Delsarte–Yudin bounds for 38 particles on the sphere S⁶ with the Hertzian repulsion max(0, 1 − r/1.7)^(5/2)

N = 38 classical particles lie on the unit sphere in ℝ⁷, and r is the chord between two. The energy E sums max(0, 1 − r/1.7)^(5/2) over all 703 pairs, and E₀ is its minimum. Particles may coincide.

Bounds are rounded outwards (lower ones down, upper ones up). Gaps and the slack on the trial come from the printed bounds, and shares of the slack are rounded so that they add up.

Write max(0, 1 − r/1.7)^(5/2) as f(t), with t = x·y = 1 − r²/2. The zonal polynomials of S⁶ are P₁ = t, P₂ = (7t² − 1)/6, P₃ = (3t³ − t)/2, P₄ = (33t⁴ − 18t² + 1)/16, P₅ = (143t⁵ − 110t³ + 15t)/48, … By the addition theorem, each structure factor S_k = 1 + (1/19) Σ_pairs P_k(t) is a sum of squares. For h = Σ c_k P_k,
E = 722 c₀ − 19 h(1) + Σ_pairs (f − h) + 19 Σ_(k≥1) c_k S_k,
so E₀ ≥ 722 c₀ − 19 h(1) if h ≤ f and c₁, c₂, … ≥ 0. Numerically f = 0.0380 + 0.129 P₁ + 0.183 P₂ + 0.143 P₃ + 0.0827 P₄ + 0.0589 P₅ + 0.0468 P₆ + 0.0328 P₇ + 0.0276 P₈ + … No coefficient with 1 ≤ k ≤ 20 is below −10⁻⁵.

Linear programs find h, and interval arithmetic proves h ≤ f. The dual optimum (uncertified) gives a particle w partners at each contact point t, and its first negative S_k shows the least degree worth trying next.
degree | t (w) with w ≥ 0.01 | f(t) | lower bound | next S_k ≤ −0.002 (k ≤ 14) | seconds
1 | −0.027 (37) | 0.01 | 6.8 | S₂ = −5.1 | 0.07
2 | −1 (4.1), 0.095 (32.9) | 0, 0.02 | 12.42 | S₃ = −4.7 | 0.07
3 | −0.453 (14.7), 0.253 (22.3) | 0, 0.042 | 17.723 | S₄ = −0.21 | 0.06
4 | −0.576 (5.1), −0.34 (10.8), 0.266 (21.1) | 0, 0.0003, 0.044 | 17.774 | – | 0.07

The best of 300 descents has, numerically, 14 kinds of site, with t from −0.631 to 0.431. Its S_k start 2.2×10⁻⁶, 0.00056, 0.0093, 0.12, 2.0, 1.5, 0.50, 0.85. Its verified energy gives 17.774 ≤ E₀ ≤ 17.898. Random positions average 26.680, so the correlation energy (the amount that the upper bound saves) is 8.782. Relative to the correlation energy, the gap is 126% at degree 1, 62% at 2, 2.0% at 3 and 1.4% at 4.

A short certificate is exactly
h = 0.0354 + 0.117 P₁ + 0.1507 P₂ + 0.0907 P₃ + 0.0162 P₄,
with h ≤ f proved on 27 subintervals. It has h(1) = 0.41 against f(1) = 1, so E₀ ≥ 17.768. Its slack on the trial is 0.130. From unrounded values, the S_k supply 42.3% of that, including S₃ (12.5%) and S₄ (28.6%). The table shares out the rest, assigning the trial's pairs to the nearest local minimum of f − h.
t | P₁, P₂, P₃, P₄ | f | h | pairs | share of slack
−0.577 | −0.577, 0.222, 0.0003, −0.083 | 0 | −0.00001 | 131 | 3.6%
−0.338 | −0.338, −0.033, 0.111, −0.039 | 0.00028 | 0.00026 | 147 | 6.8%
0.266 | 0.266, −0.084, −0.105, −0.007 | 0.04424 | 0.04423 | 425 | 47.3%

The same h gives E₀ ≥ 0.0177N² − 0.205N for every N.
N | lower | upper
36 | 15.559 | 15.677
37 | 16.646 | 16.774
38 | 17.768 | 17.898
39 | 18.926 | 19.058
40 | 20.120 | 20.248